# A lower bound from separate bonds, with squares for the couplings between them: one C–H σ bond and one Ge–C σ bond of germene with its C–H4 bond stretched to 1.90 Å

Germene (CH₄Ge, SMILES C=[GeH2]), with its C–H4 bond stretched from 1.08 to 1.90 Å. Bond lengths in Å: C–Ge 1.80. We keep 4 electrons in 4 atom-centred combinations of RHF/def2-SVP orbitals, and freeze the other 38. They are 1 = sp(C→Ge), 2 = sp(Ge→C), 3 = sp(C→H4), 4 = s(H4). Only the Coulomb integrals (pp|qq) and the larger exchange integrals (pq|pq) are kept, and the mean field of the others is included in h.

H = Σ h_pq E_pq + ½ Σ (pq|rs) (E_pq E_rs − δ_qr E_ps), where E_pq = a†_p↑ a_q↑ + a†_p↓ a_q↓. It is defined by these rounded integrals, in millihartree, with h_pq = h_qp and (pq|rs) = (qp|rs) = (rs|pq). Any others are zero.
h11 = −1846, h22 = −1182, h33 = −1643, h44 = −1234, h12 = −361, h13 = −62, h14 = −22, h23 = 30, h24 = −42, h34 = −129
(11|11) = 778, (11|22) = 401, (11|33) = 567, (11|44) = 253, (22|22) = 442, (22|33) = 310, (22|44) = 186, (33|33) = 640, (33|44) = 324, (44|44) = 648
(13|13) = 61

Proved bounds are rounded outwards, the gaps between them come from the printed numbers, and a number after “at most” is rounded up. Means, estimates and other approximate numbers below are rounded one at a time, so a list of them can miss its exact total in the last digit, and one that shows as zero may just be small. The bounds and gains that are used to compare choices come from unrounded coefficients, so a proof with rounded ones can differ from them. Choices that are combined are tuned again together, so their gains do not simply add.

The aim is to bound the lowest energy E of 4 electrons from below, while solving nothing larger than two orbitals. Write E12 for E_pq with p = 1 and q = 2, n1 = E11, T12 = E12 + E21, d1 = n1 (n1 − 1)/2 for double occupation, and |X|² = X†X.

An exchange integral K = (pq|pq) contributes −½ K n_p n_q − 2K S_p·S_q + K P_pq to H, where S_p is the spin in orbital p and P_pq = (E_pq² + E_qp²)/2 moves a pair. Between fragments, count its first term as part of the Coulomb repulsion.

## Choosing the fragments

Keep together pairs of orbitals that form bonds in the Hartree–Fock state, and give each fragment the number of electrons that it has there, rounded:
A: orbitals 1 and 2, joined by h12 = −361, with two electrons
B: orbitals 3 and 4, joined by h34 = −129, with two electrons
Solving each bond in the mean field of the rest gives occupations near m = (1.2, 0.8, 1, 1). The potential that these put on each orbital from the other fragments is (789.5, 496, 891.8, 452.4). Measure each fragment's excess of electrons Q, and each bond's dipole D, from them:
QA = n1 + n2 − 2, QB = n3 + n4 − 2
DA = (n1 − n2)/2 − 0.2, DB = (n3 − n4)/2

Then, with the mean field's double counting as the constant,
H = −1344.2 + HA + HB + W − 62 T13 − 22 T14 + 30 T23 − 42 T24 − 122 S1·S3 + 61 P13
HA = −1056.5 n1 − 686 n2 + 778 d1 + 442 d2 + 401 n1 n2 − 361 T12
HB = −751.2 n3 − 781.6 n4 + 640 d3 + 648 d4 + 324 n3 n4 − 129 T34
W = 321.375 QA QB + 203.75 QA DB + 146.75 QB DA + 159.5 DA DB

## A trial state

Each bond's lowest singlet comes from a 3 × 3 matrix. With the electrons created in the order of their orbitals, up before down, the fragments' states are close to
φA = 50|20⟩ + 45|↑↓⟩ − 45|↓↑⟩ + 31|02⟩, with ⟨HA⟩ ≈ −1987.4 and ⟨DA²⟩ ≈ 0.42
φB = 26|20⟩ + 50|↑↓⟩ − 50|↓↑⟩ + 30|02⟩, with ⟨HB⟩ ≈ −1352.7 and ⟨DB²⟩ ≈ 0.24
From the unrounded means, their product Φ has an energy of about −4684.4. Mixing in a little of what the couplings do to it, in amounts that are tuned numerically with the whole of H, gives
ψ = (1 − 0.1 DA DB + 0.07 E13 − 0.06 E23 + 0.02 E24 + 0.02 E41 + 0.03 E42) Φ
and summing exactly over its determinants shows that E ≤ −4690.2.

## A first bound

Each T lies between −2 and 2, so the hops between fragments contribute at least −312. Each P_pq − 2 S_p·S_q is at least −1, as its two parts act on different occupations, so the exchange contributes at least −61. W has only cross terms, and since 2xy ≥ −x² − y², it becomes a sum of squares once enough of each Q² and D² is added. What is added is subtracted from that fragment's Hamiltonian. The amounts are tuned numerically. A Q² costs nothing so long as the fragment still prefers its own number of electrons, but a D² costs its mean value, so the tuning keeps those small.

Completing squares exactly, with the last Q eliminated, confirms that
W + 409 QA² + 274 QB² + 103 DA² + 145 DB² ≥ 0.
Subtract from each fragment's Hamiltonian all the terms that were added for it to complete squares, and also μQ, with μ = −142, which changes nothing as the Q add up to zero. Its lowest levels with each number of electrons, rounded down, are then these.

| fragment | 0 | 1 | 2 | 3 | 4 |
| --- | --- | --- | --- | --- | --- |
| A | −1924.2 | −1848.9 | −2032.0 | −1859.7 | −2017.2 |
| B | −1380.0 | −1348.6 | −1394.4 | −1305.0 | −1293.6 |

Adding the lowest of each gives E ≥ −1344.2 − 312 − 61 − 2032 − 1394.4 = −5143.6.

The lower bound is at most 453.4 below the upper bound. Evaluating each nonnegative part in ψ shows where that slack lies.

| part | slack |
| --- | --- |
| the bound on the hops | 304.1 |
| the bound on the exchange | 61.0 |
| the quadratic form | 76.9 |
| fragment A, above its lowest level | 3.5 |
| fragment B, above its lowest level | 7.8 |
| rounding of the total and of the rows above | 0.1 |

## What to improve

The couplings lower the energy from Φ to ψ by only about 5.8, as they act at second order, while this bound pays for them at first order. The cure is to use squares whose large part gives zero on Φ.

For the hops, it may help to use each bond's bonding and antibonding orbitals, which are nearly full and nearly empty unless the bond is stretched. Name them after the bond, with a star for antibonding. Before normalizing, simple ones are
A = (4, 3) and A* = (3, −4) on orbitals 1 and 2, with ⟨nA*⟩ ≈ 0.01 in φA
B = (1, 1) and B* = (1, −1) on orbitals 3 and 4, with ⟨nB*⟩ ≈ 0.15 in φB
Between the normalized orbitals, the hops are
−(372/√50) T(A, B) + (56/√50) T(A, B*) − (204/√50) T(A*, B) − (408/√50) T(A*, B*)

With the best coefficients, better squares would gain this much (computed, not proved).

| better squares for | gain |
| --- | --- |
| the hops as they stand | 113.8 |
| the hops in terms of bonding and antibonding orbitals | 277.5 |
| the exchange | 45.8 |
| the dipoles | 79.3 |

Combined with the exchange and the dipoles, the two ways of treating the hops would gain about 262.5 and 400.9 in all, when tuned together. Treat the hops in terms of bonding and antibonding orbitals, the exchange and the dipoles.

Besides rounding, two things can make a proof fall short: its tuning leaves safety margins, and it doesn't split a coupling between two fragments if either unrounded part would be under a fifth of it.

## Squares for the hops that Pauli's principle blocks

A hop τ T between two nearly full orbitals p and q can hardly act. Summing over spin, |α a_p† − τ a_q†|²/α = τ T_pq + α (2 − n_p) + (τ²/α)(2 − n_q), in which both new terms nearly vanish on Φ. Between two nearly empty orbitals, use |α a_p + τ a_q|²/α in the same way. With α tuned, and rounding up,
−(372/√50) T(A, B) + 110(2 − nA) + 25.2(2 − nB) ≥ 0
−(408/√50) T(A*, B*) + 96 nA* + 34.7 nB* ≥ 0

Bond B doesn't fit that premise well: 2 − nB and nB* both have a mean of about 0.15 in Φ, so its terms don't nearly vanish, and its squares, though still valid, can leave more slack.

## Squares for the charge transfer

Let [Q > 0] and [Q < 0] project on too many and too few electrons in the fragment of orbital p. Removing an electron from p either starts from Q > 0 or ends at Q < 0, so, summing over spin,
|α a_p [Q > 0] + τ a_q|²/α + |α′ a_p† [Q < 0] − τ a_q†|²/α′ = τ T_pq + α n_p [Q > 0] + (τ²/α) n_q + α′ (2 − n_p) [Q < 0] + (τ²/α′)(2 − n_q).
The terms with α and α′ act only on ionized fragments, whose levels have room to come down. A hop's coefficient can be split into a part τ for each of its ends, to use the room in both fragments. With tuned values, and rounding up,
(56/√50) T(A, B*) + 63 nB* [QB > 0] + nA + 7.2(2 − nB*) [QB < 0] + 8.8(2 − nA) ≥ 0
−(120/√50) T(A*, B) + 76 nA* [QA > 0] + 3.8 nB + 54(2 − nA*) [QA < 0] + 5.4(2 − nB) ≥ 0
−(84/√50) T(A*, B) + 18 nB [QB > 0] + 7.9 nA* + 55(2 − nB) [QB < 0] + 2.6(2 − nA*) ≥ 0

## Squares for the exchange

The spin S_p of one orbital in a bond turns the bond's singlet into its triplet. So does the anti-Hermitian spin current S_pq − S_qp, where S_pq = ½ a_p† σ a_q with σ the Pauli matrices. A combination Y of the two annihilates the singlet if, apart from its sign, the current's coefficient is the covalent amplitude divided by the sum of the ionic ones. Rounding that gives
Y1 = S1 − 0.56(S12 − S21)

For a spin S_r in another fragment, summing over components, |α Y_p + ½ τ S_r|²/α = τ S_p·S_r + α |Y_p|² + (τ²/4α) S_r², and α can grow until an excited level of p's fragment comes down to its ground state. With tuned values, and rounding up,
−122 S1·S3 + 193|Y1|² + 19.3 S3² ≥ 0

Removing a pair from orbital p, with b_p = a_p↓ a_p↑, either starts from Q > 0 in its fragment or ends at Q < −1. With brackets for the projectors on these, and e_p = 1 − n_p + d_p for an empty orbital, the squares |α b_p [Q > 0] + τ b_q|²/α + |α′ b_p† [Q < −1] + τ b_q†|²/α′ give, after rounding up,
61 P13 + 149 d1 [QA > 0] + 25 d3 + 418 e1 [QA < −1] + 9 e3 ≥ 0

## Squares for the dispersion

Give half of each product of two dipoles to each of its bonds. The terms of W with a dipole are then Σ D V, where the fields are
VA = 146.75 QB + 79.75 DB
VB = 203.75 QA + 79.75 DA
D doesn't vanish on a bond's state φ, but the anti-Hermitian current E_pq − E_qp excites φ in nearly the same way. So R = D + y (E_pq − E_qp) nearly annihilates it, when y minimizes the length of Rφ:
RA = DA − 0.43(E12 − E21), with ⟨|RA|²⟩ ≈ 0.001 in φA
RB = DB − 0.28(E34 − E43), with ⟨|RB|²⟩ ≈ 0.002 in φB
The current drops out of the cross term of the square w |R + V/2w|² = w |R|² + D V + V²/4w, because it commutes with V. That replaces D V by −V²/4w, a polarization energy, and subtracts w |R|² from the bond's Hamiltonian. So w can grow until that brings one of the bond's other levels down to φ. Tuning all the coefficients together gives w = 199 for A and w = 244 for B. What is left of W is its terms with two Q, which we call W′.

## The improved bound

Completing squares exactly, with the last Q eliminated, confirms that
W′ − VA²/796 − VB²/976 + 233 QA² + 212 QB² + 15 DA² + 20 DB² ≥ 0.
Subtract from each fragment's Hamiltonian all the terms that were added for it to complete squares, and also μQ, with μ = −141, which changes nothing as the Q add up to zero. Its lowest levels with each number of electrons, rounded down, are then these.

| fragment | 0 | 1 | 2 | 3 | 4 |
| --- | --- | --- | --- | --- | --- |
| A | −1991.4 | −2001.1 | −2005.7 | −2000.5 | −1830.4 |
| B | −1324.6 | −1388.6 | −1392.9 | −1387.2 | −1311.6 |

Adding the lowest of each gives E ≥ −1344.2 − 2005.7 − 1392.9 = −4742.8.

The lower bound is at most 52.6 below the upper bound. Evaluating each nonnegative part in ψ shows where that slack lies.

| part | slack |
| --- | --- |
| the squares for T(A, B) | 4.7 |
| the squares for T(A, B*) | 1.6 |
| the squares for T(A*, B) | 8.7 |
| the squares for T(A*, B*) | 5.7 |
| the squares for S1·S3 | 11.2 |
| the squares for P13 | 4.3 |
| the square with RA | 1.1 |
| the square with RB | 2.0 |
| the quadratic form | 6.8 |
| fragment A, above its lowest level | 2.9 |
| fragment B, above its lowest level | 3.5 |
| rounding of the total and of the rows above | 0.1 |

## Result

So −4742.8 ≤ E ≤ −4690.2 is proved for this Hamiltonian. The window is 52.6 millihartree wide. Diagonalizing in floating point gives E ≈ −4692.0, which isn't part of the proof.

# The same method for 6 electrons in 5 orbitals of morpholine

Morpholine (C₄H₉NO, SMILES C1COCCN1, with its heavy atoms numbered from the left). Bond lengths in Å: C4–C5 1.53; C5–H14 1.09. We keep 6 electrons in 5 atom-centred combinations of RHF/6-31G orbitals, and freeze the other 42. They are 1 = sp(C4→C5), 2 = sp(C5→C4), 3 = sp(C5→H14), 4 = s(H14), 5 = p(O). Only the Coulomb integrals (pp|qq) and the larger exchange integrals (pq|pq) are kept, and the mean field of the others is included in h. Off-diagonal elements of h that are smaller than 20 millihartree are dropped.

H = Σ h_pq E_pq + ½ Σ (pq|rs) (E_pq E_rs − δ_qr E_ps), where E_pq = a†_p↑ a_q↑ + a†_p↓ a_q↓. It is defined by these rounded integrals, in units of 10 millihartree, with h_pq = h_qp and (pq|rs) = (qp|rs) = (rs|pq). Any others are zero.
h11 = −225, h22 = −244, h33 = −237, h44 = −179, h55 = −218, h12 = −42, h13 = −5, h14 = −5, h15 = 8, h23 = −5, h24 = −5, h34 = −41, h35 = −3
(11|11) = 79, (11|22) = 49, (11|33) = 37, (11|44) = 26, (11|55) = 32, (22|22) = 79, (22|33) = 65, (22|44) = 37, (22|55) = 24, (33|33) = 80, (33|44) = 49, (33|55) = 20, (44|44) = 81, (44|55) = 15, (55|55) = 77
(23|23) = 7

The aim is to bound the lowest energy E of 6 electrons from below, while solving nothing larger than two orbitals.

## Choosing the fragments

Keep together pairs of orbitals that form bonds in the Hartree–Fock state, and give each fragment the number of electrons that it has there, rounded:
A: orbitals 1 and 2, joined by h12 = −42, with two electrons
B: orbitals 3 and 4, joined by h34 = −41, with two electrons
C: orbital 5, with two electrons
Solving each bond in the mean field of the rest gives occupations near m = (1, 1, 1.1, 0.9, 2). The potential that these put on each orbital from the other fragments is (128.1, 148.95, 138.5, 93, 91.5). Measure each fragment's excess of electrons Q, and each bond's dipole D, from them:
QA = n1 + n2 − 2, QB = n3 + n4 − 2, QC = n5 − 2
DA = (n1 − n2)/2, DB = (n3 − n4)/2 − 0.1

Then, with the mean field's double counting as the constant,
H = −348.05 + HA + HB + HC + W − 5 T13 − 5 T14 + 8 T15 − 5 T23 − 5 T24 − 3 T35 − 14 S2·S3 + 7 P23
HA = −96.9 n1 − 95.05 n2 + 79 d1 + 79 d2 + 49 n1 n2 − 42 T12
HB = −98.5 n3 − 86 n4 + 80 d3 + 81 d4 + 49 n3 n4 − 41 T34
HC = −126.5 n5 + 77 d5
W = 40.375 QA QB + 28 QA QC + 17.75 QA DB + 17.5 QB QC − 17.75 QB DA + 8 QC DA + 5 QC DB − 13.5 DA DB

## A trial state

Each bond's lowest singlet comes from a 3 × 3 matrix. With the electrons created in the order of their orbitals, up before down, the fragments' states are close to
φA = 43|20⟩ + 50|↑↓⟩ − 50|↓↑⟩ + 41|02⟩, with ⟨HA⟩ ≈ −213.29 and ⟨DA²⟩ ≈ 0.41
φB = 47|20⟩ + 50|↑↓⟩ − 50|↓↑⟩ + 36|02⟩, with ⟨HB⟩ ≈ −203.94 and ⟨DB²⟩ ≈ 0.40
φC = |2⟩, with ⟨HC⟩ ≈ −176.00
From the unrounded means, their product Φ has an energy of about −941.28. Mixing in a little of what the couplings do to it, in amounts that are tuned numerically with the whole of H, gives
ψ = (1 + 0.06 DA DB + 0.02 E13 − 0.07 E15 + 0.01 E23 + 0.02 E24 + 0.03 E25 + 0.02 E31 + 0.02 E35 + 0.01 E41 + 0.02 E42) Φ
and summing exactly over its determinants shows that E ≤ −942.26.

## A first bound

Each T lies between −2 and 2, so the hops between fragments contribute at least −62. Each P_pq − 2 S_p·S_q is at least −1, as its two parts act on different occupations, so the exchange contributes at least −7.

Completing squares exactly, with the last Q eliminated, confirms that
W + 48.1 QA² + 50.1 QB² + 42.1 QC² + 10.1 DA² + 9.4 DB² ≥ 0.
Subtract from each fragment's Hamiltonian all the terms that were added for it to complete squares, and also μQ, with μ = −3, which changes nothing as the Q add up to zero. Its lowest levels with each number of electrons, rounded down, are then these.

| fragment | 0 | 1 | 2 | 3 | 4 |
| --- | --- | --- | --- | --- | --- |
| A | −198.40 | −191.62 | −217.61 | −200.57 | −216.30 |
| B | −206.50 | −189.14 | −207.86 | −189.21 | −206.50 |
| C | −174.40 | −171.60 | −176.00 | none | none |

Adding the lowest of each gives E ≥ −348.05 − 62 − 7 − 217.61 − 207.86 − 176 = −1018.52.

The lower bound is at most 76.26 below the upper bound.

| part | slack |
| --- | --- |
| the bound on the hops | 60.31 |
| the bound on the exchange | 7.00 |
| the quadratic form | 8.31 |
| fragment A, above its lowest level | 0.36 |
| fragment B, above its lowest level | 0.22 |
| fragment C, above its lowest level | 0.04 |
| rounding of the total and of the rows above | 0.02 |

## What to improve

The couplings lower the energy from Φ to ψ by only about 0.98, as they act at second order, while this bound pays for them at first order.

For the hops, it may help to use each bond's bonding and antibonding orbitals, which are nearly full and nearly empty unless the bond is stretched. Before normalizing, simple ones are
A = (1, 1) and A* = (1, −1) on orbitals 1 and 2, with ⟨nA*⟩ ≈ 0.02 in φA
B = (1, 1) and B* = (1, −1) on orbitals 3 and 4, with ⟨nB*⟩ ≈ 0.02 in φB
Between the normalized orbitals, the hops are
−10 T(A, B) + (8/√2) T(A, 5) + (8/√2) T(A*, 5) − (3/√2) T(B, 5) − (3/√2) T(B*, 5)

With the best coefficients, better squares would gain this much (computed, not proved).

| better squares for | gain |
| --- | --- |
| the hops as they stand | 40.15 |
| the hops in terms of bonding and antibonding orbitals | 59.08 |
| the exchange | 5.67 |
| the dipoles | 7.83 |

Combined with the exchange and the dipoles, the two ways of treating the hops would gain about 57.18 and 73.55 in all, when tuned together. Treat the hops in terms of bonding and antibonding orbitals, the exchange and the dipoles.

## Squares for the hops that Pauli's principle blocks

With α tuned, and rounding up,
−10 T(A, B) + 11.4(2 − nA) + 8.78(2 − nB) ≥ 0
(8/√2) T(A, 5) + 4(2 − nA) + 8(2 − n5) ≥ 0
−(3/√2) T(B, 5) + 1.33(2 − nB) + 3.4(2 − n5) ≥ 0

## Squares for the charge transfer

With tuned values, and rounding up,
(4/√2) T(A*, 5) + 27 nA* [QA > 0] + 0.3 n5 + 11(2 − nA*) [QA < 0] + 0.73(2 − n5) ≥ 0
(4/√2) T(A*, 5) + 27(2 − n5) [QC < 0] + 0.3(2 − nA*) ≥ 0
−(3/√2) T(B*, 5) + 21 nB* [QB > 0] + 0.22 n5 + 5.7(2 − nB*) [QB < 0] + 0.79(2 − n5) ≥ 0

## Squares for the exchange

The spin S_p of one orbital in a bond turns the bond's singlet into its triplet. So does the anti-Hermitian spin current S_pq − S_qp, where S_pq = ½ a_p† σ a_q with σ the Pauli matrices. A combination Y of the two annihilates the singlet if, apart from its sign, the current's coefficient is the covalent amplitude divided by the sum of the ionic ones. Rounding that gives
Y2 = S2 + 0.6(S12 − S21)
Y3 = S3 − 0.6(S34 − S43)

With tuned values, and rounding up,
−4 S2·S3 + 13|Y2|² + 0.31 S3² ≥ 0
−10 S2·S3 + 34|Y3|² + 0.74 S2² ≥ 0

Removing a pair from orbital p, with b_p = a_p↓ a_p↑, either starts from Q > 0 in its fragment or ends at Q < −1. With brackets for the projectors on these, and e_p = 1 − n_p + d_p for an empty orbital, the squares |α b_p [Q > 0] + τ b_q|²/α + |α′ b_p† [Q < −1] + τ b_q†|²/α′ give
2 P23 + 11 d2 [QA > 0] + 0.37 d3 + 32 e2 [QA < −1] + 0.13 e3 ≥ 0
5 P23 + 21 d3 [QB > 0] + 1.2 d2 + 60 e3 [QB < −1] + 0.42 e2 ≥ 0

## Squares for the dispersion

The terms of W with a dipole are then Σ D V, where the fields are
VA = −17.75 QB + 8 QC − 6.75 DB
VB = 17.75 QA + 5 QC − 6.75 DA
D doesn't vanish on a bond's state φ, but the anti-Hermitian current E_pq − E_qp excites φ in nearly the same way. So R = D + y (E_pq − E_qp) nearly annihilates it, when y minimizes the length of Rφ:
RA = DA − 0.42(E12 − E21), with ⟨|RA|²⟩ ≈ 0.000 in φA
RB = DB − 0.41(E34 − E43), with ⟨|RB|²⟩ ≈ 0.000 in φB
Tuning all the coefficients together gives w = 34.2 for A and w = 28.4 for B.

## The improved bound

Completing squares exactly, with the last Q eliminated, confirms that
W′ − VA²/136.8 − VB²/113.6 + 29.3 QA² + 25.2 QB² + 4.4 QC² + 0.6 DA² + 0.6 DB² ≥ 0.
Subtract from each fragment's Hamiltonian all the terms that were added for it to complete squares, and also μQ, with μ = −5, which changes nothing as the Q add up to zero. Its lowest levels with each number of electrons, rounded down, are then these.

| fragment | 0 | 1 | 2 | 3 | 4 |
| --- | --- | --- | --- | --- | --- |
| A | −213.02 | −214.08 | −215.14 | −213.81 | −203.30 |
| B | −202.84 | −200.63 | −204.76 | −202.30 | −166.46 |
| C | −107.44 | −176.34 | −177.04 | none | none |

Adding the lowest of each gives E ≥ −348.05 − 215.14 − 204.76 − 177.04 = −944.99.

The lower bound is at most 2.73 below the upper bound.

| part | slack |
| --- | --- |
| the squares for T(A, B) | 0.37 |
| the squares for T(A, 5) | 0.16 |
| the squares for T(A*, 5) | 0.17 |
| the squares for T(B, 5) | 0.07 |
| the squares for T(B*, 5) | 0.35 |
| the squares for S2·S3 | 0.50 |
| the squares for P23 | 0.50 |
| the square with RA | 0.05 |
| the square with RB | 0.09 |
| the quadratic form | 0.23 |
| fragment A, above its lowest level | 0.13 |
| fragment B, above its lowest level | 0.10 |
| fragment C, above its lowest level | 0.01 |

## Result

So −944.99 ≤ E ≤ −942.26 is proved for this Hamiltonian. The window is 2.73 wide (about 27 millihartree). Diagonalizing in floating point gives E ≈ −942.42, which isn't part of the proof.